Closed walks for free fermions on the infinite edge-decorated honeycomb lattice

Each site has one fermion mode, and the number of particles is free. Letters name the sites of a cell, subscripts give the cell's coordinates, and H is the sum of h over all translations. Enclose the ground-state energy per cell, e₀, for
  (a) h = (−a₀₀†c₀₀ − a₀₀†d₀₀ − a₀₀†f₀₀ − b₀₀†c₀₀ − b₀₀†d₁₀ − b₀₀†f₀₁ + h.c.)
  (b) h = (−a₀₀†c₀₀ − a₀₀†d₀₀ − a₀₀†f₀₀ − b₀₀†c₀₀ − b₀₀†d₁₀ − b₀₀†f₀₁ + h.c.) + a₀₀†a₀₀ + b₀₀†b₀₀ − c₀₀†c₀₀ − d₀₀†d₀₀ − f₀₀†f₀₀
  (c) h = (−a₀₀†c₀₀ − a₀₀†d₀₀ − a₀₀†f₀₀ − b₀₀†c₀₀ − b₀₀†d₁₀ − b₀₀†f₀₁ + h.c.) + a₀₀†a₀₀ − b₀₀†b₀₀ + c₀₀†c₀₀ + d₀₀†d₀₀ + f₀₀†f₀₀
  (d) h = (−a₀₀†c₀₀ − a₀₀†d₀₀ − a₀₀†f₀₀ − b₀₀†c₀₀ − b₀₀†d₁₀ − b₀₀†f₀₁ + h.c.) + a₀₀†a₀₀

Bounds, including intermediate ones, are rounded outwards (lower ones down, upper ones up). Percentages come from the rounded numbers as printed.

(a) Let T be the one-particle matrix, with traces per cell. Filling its negative levels gives e₀ = (tr T − S)/2, with S = tr |T|. S is bounded through the traces of powers of T, which are sums over closed walks. Here tr T = 0. Applied to each site's unit vector, T, T² and T³ give the nonzero amplitudes (with × marking repeats)
  site a (and b, in another order): {−1 ×3}, {1 ×3, 3}, {−4 ×3, −1 ×6}
  site c (and d, f): {−1 ×2}, {1 ×4, 2}, {−4 ×2, −1 ×4}
Their squared norms add up to tr T² = 2·3 + 3·2 = 12, tr T⁴ = 2·12 + 3·8 = 48 and tr T⁶ = 2·54 + 3·36 = 216. By Hölder's inequality, √((tr T²)³/tr T⁴) ≤ S ≤ √(n tr T²) for n sites. That is √(12³/48) ≤ S ≤ √(5·12), or 6 ≤ S ≤ 7.7460.

By the rows' sums of absolute values, every level has a size x between 0 and 3. Sum over the levels a polynomial that is nonnegative there, and whose only odd power is x:
  (2x − 3)²(3 − x)(x + 6) = −4x⁴ + 99x² − 243x + 162, so S ≤ (−4·48 + 99·12 + 162·5)/243 = 602/81 ≤ 7.4321
  (x² − 3x + 2)²(x² + 6x + 11) = x⁶ − 12x⁴ + 75x² − 108x + 44, so S ≤ (216 − 12·48 + 75·12 + 44·5)/108 = 190/27 ≤ 7.0371
  x(x − 2)²(3 − x)(7x² + 49x + 100) = −7x⁶ + 131x⁴ − 1012x² + 1200x, so S ≥ (7·216 − 131·48 + 1012·12)/1200 = 6.14
Finally, e₀ = −S/2.

Hence −3.5186 ≤ e₀ ≤ −3.07, a gap of 15% of the upper bound's depth below the spectrum's mean (at 0). A grid of wavevectors gives −3.271 (uncertified).

(b) Here tr T = −1. Applied to each site's unit vector, T, T² and T³ give the nonzero amplitudes
  site a (and b): {−1 ×3, 1}, {1 ×3, 4}, {−5 ×3, −1 ×6, 1 ×3, 4}
  site c (and d, f): {−1 ×3}, {1 ×4, 3}, {−5 ×2, −3, −1 ×8}
So tr T² = 2·4 + 3·3 = 17, tr T⁴ = 2·19 + 3·13 = 77 and tr T⁶ = 2·100 + 3·67 = 401. By Hölder's inequality, √(17³/77) ≤ S ≤ √(5·17), or 7.9878 ≤ S ≤ 9.2196.

Now x ≤ 4:
  (x − 2)²(4 − x)(x + 8) = −x⁴ + 44x² − 144x + 128, so S ≤ (−77 + 44·17 + 128·5)/144 = 437/48 ≤ 9.1042
  (x² − 4x + 4)²(x² + 8x + 20) = x⁶ − 20x⁴ + 240x² − 512x + 320, so S ≤ (401 − 20·77 + 240·17 + 320·5)/512 = 4541/512 ≤ 8.8692
  x(x − 2)²(4 − x)(x² + 8x + 18) = −x⁶ + 26x⁴ − 232x² + 288x, so S ≥ (401 − 26·77 + 232·17)/288 = 781/96 ≥ 8.1354
Finally, e₀ = (−1 − S)/2.

Hence −4.9346 ≤ e₀ ≤ −4.5677, a gap of 9.0% of the upper bound's depth below the spectrum's mean (at −1/2). A grid of wavevectors gives −4.894.

(c) Here tr T = 3. Applied to each site's unit vector, T, T² and T³ give the nonzero amplitudes
  site a: {−1 ×3, 1}, {−2 ×3, 1 ×3, 4}, {−7 ×3, −1 ×6, 1 ×3, 10}
  site b: {−1 ×4}, {1 ×3, 4}, {−5 ×3, −4, −1 ×6, 1 ×3}
  site c (and d, f): {−1 ×2, 1}, {−2, 1 ×4, 3}, {−7, −5, −1 ×4, 1 ×2, 3 ×2, 5}
So tr T² = 4 + 4 + 3·3 = 17, tr T⁴ = 31 + 19 + 3·17 = 101 and tr T⁶ = 256 + 100 + 3·123 = 725. By Hölder's inequality, √(17³/101) ≤ S ≤ √(5·17), or 6.9744 ≤ S ≤ 9.2196.

Now x ≤ 4:
  (2x − 3)²(4 − x)(x + 7) = −4x⁴ + 139x² − 363x + 252, so S ≤ (−4·101 + 139·17 + 252·5)/363 = 1073/121 ≤ 8.8678
  (x² − 4x + 3)²(x² + 8x + 19) = x⁶ − 23x⁴ + 235x² − 384x + 171, so S ≤ (725 − 23·101 + 235·17 + 171·5)/384 = 271/32 ≤ 8.4688
  x(2x − 5)²(4 − x)(36x² + 324x + 845) = −144x⁶ + 4504x⁴ − 56325x² + 84500x, so S ≥ (144·725 − 4504·101 + 56325·17)/84500 ≥ 7.1836
Finally, e₀ = (3 − S)/2.

Hence −2.7344 ≤ e₀ ≤ −2.0918, a gap of 18% of the upper bound's depth below the spectrum's mean (at 3/2). A grid of wavevectors gives −2.580.

(d) Here tr T = 1. Applied to each site's unit vector, T, T² and T³ give the nonzero amplitudes
  site a: {−1 ×3, 1}, {−1 ×3, 1 ×3, 4}, {−5 ×3, −1 ×6, 1 ×3, 7}
  site b: {−1 ×3}, {1 ×3, 3}, {−4 ×3, −1 ×6, 1 ×3}
  site c (and d, f): {−1 ×2}, {−1, 1 ×4, 2}, {−5, −4, −1 ×4, 1 ×3}
So tr T² = 4 + 3 + 3·2 = 13, tr T⁴ = 22 + 12 + 3·9 = 61 and tr T⁶ = 133 + 57 + 3·48 = 334. By Hölder's inequality, √(13³/61) ≤ S ≤ √(5·13), or 6.0013 ≤ S ≤ 8.0623.

Now x ≤ 4:
  (2x − 3)²(4 − x)(x + 7) = −4x⁴ + 139x² − 363x + 252, so S ≤ (−4·61 + 139·13 + 252·5)/363 = 941/121 ≤ 7.7769
  (2x² − 7x + 5)²(4x² + 28x + 59) = 16x⁶ − 272x⁴ + 2211x² − 3430x + 1475, so S ≤ (16·334 − 272·61 + 2211·13 + 1475·5)/3430 = 2487/343 ≤ 7.2508
  x(x − 2)²(4 − x)(x² + 8x + 18) = −x⁶ + 26x⁴ − 232x² + 288x, so S ≥ (334 − 26·61 + 232·13)/288 = 49/8 = 6.125
Finally, e₀ = (1 − S)/2.

Hence −3.1254 ≤ e₀ ≤ −2.5625, a gap of 18% of the upper bound's depth below the spectrum's mean (at 1/2). A grid of wavevectors gives −2.855.